The mixture A₄B₂ in a three-dimensional trap, with Gaussian forces

Four bosons A of mass 1 and two bosons B of mass 3 move in ℝ³, each with p²/2m + ½mx² (ħ = ω = 1). A pair at distance r has V = −4 exp(−r²/2.25) for AA, V = 8 exp(−r²/2.25) for AB and V = 2 exp(−r²/2.25) for BB. E is the ground-state energy.

Bounds, including those on the pairs' levels, are rounded outwards (lower ones down, upper ones up). The gap and percentages come from the printed numbers.

The total mass is 4 + 6 = 10. Post's identity makes H − 3/2 a sum of pair terms ½wp² + ½kr² + V, with k = mm′/10 and w = (m + m′)²/(10mm′). Bazley's projection certifies their levels.
pair | number | k | w | √(wk) | first order | level ≥
AA | 6 | 1/10 | 2/5 | 0.2000 | 0.3000 − 1.5408 | −2.3526
AB | 8 | 3/10 | 8/15 | 0.4000 | 0.6000 + 3.9805 | 1.8918
BB | 1 | 9/10 | 2/5 | 0.6000 | 0.9000 + 1.3551 | 2.0940
So E ≥ 1.5 − 6 × 2.3526 + 8 × 1.8918 + 2.0940 = 4.6128.

The internal kinetic energy of A₄ and B₂ can be reshared, since any normalized mix of pᵢ − P/N, pⱼ − P′/N′ and two species' relative momentum is conjugate to r, with P and P′ their total momenta. A share s from N bosons of total mass M gives like pairs w = 4s/M, and n unlike pairs √w = Σ√(s(N − 1)²/Mn) + √((M + M′)²/10MM′n). A gives 0.95 (was 2/5) to AA and 0.05 (was 3/5) to AB; B gives 0.621 (was 2/5) to AB and 0.379 (was 3/5) to BB (0.41 s to optimize).
pair | w, rounded down | √(wk) | first order | level ≥
AA | 0.95 × 1 ≥ 0.95000 | 0.3082 | 0.4623 − 1.0964 | −1.6052
AB | [√(0.05 × 9/32) + √(0.621 × 1/48) + √(5/96)]² ≥ 0.21210 | 0.25225 | 0.3784 + 4.9688 | 1.7160
BB | 0.379 × 2/3 ≥ 0.25266 | 0.47686 | 0.7153 + 1.4564 | 1.9939
Now E ≥ 1.5 − 6 × 1.6052 + 8 × 1.7160 + 1.9939 = 7.5907.

From above take exp(−½Σar²), with a = 0.67 for AA, 0.024 for AB and 0.69 for BB. A pair has ⟨r²⟩ = (3/2)R and ⟨exp(−r²/2.25)⟩ = (1 + R/2.25)^(−3/2), where R is its resistance in a network of conductances a. Modes within A have stiffness 4 × 0.67 + 2 × 0.024 = 2.728 and within B have stiffness 4 × 0.024 + 2 × 0.69 = 1.476. Energies are rounded up.
pair | R | (3/4)a(1/m + 1/m′) | (3/4)kR | ⟨V⟩ | all such pairs
AA | 2/2.728 ≈ 0.7331 | 1.0050 | 0.0550 | −2.6201 | −9.3606
AB | (3/4)/2.728 + (1/2)/1.476 + 1/0.1920 ≈ 5.822 | 0.0240 | 1.3100 | 1.1774 | 20.0912
BB | 2/1.476 ≈ 1.355 | 0.3450 | 0.9147 | 0.9862 | 2.2459
With the centre of mass, E ≤ 14.4765.

So 7.5907 ≤ E ≤ 14.4765. The gap 6.8858 is 26% of the trial state's Σ|⟨V⟩| = 26.1, and resharing closed 30% of Post's. Gaussians of the unrounded widths overshoot the reshared levels by totals of 0.0717 for AA, 6.3898 for AB and 0.0468 for BB, leaving 0.3775 for the trial state's extra kinetic energy and rounding. Whether E is above the free 9 stays open.

Changing only AB gives:
V for AB | A's share to AB | Post | reshared | upper
−8 exp(−r²/2.25) | 0.533 | −52.402 | −51.246 | −51.039
4 exp(−r²/2.25) | 0.039 | 2.260 | 5.427 | 8.713
16 exp(−r²/2.25) | 0.06 | 6.900 | 9.729 | 22.105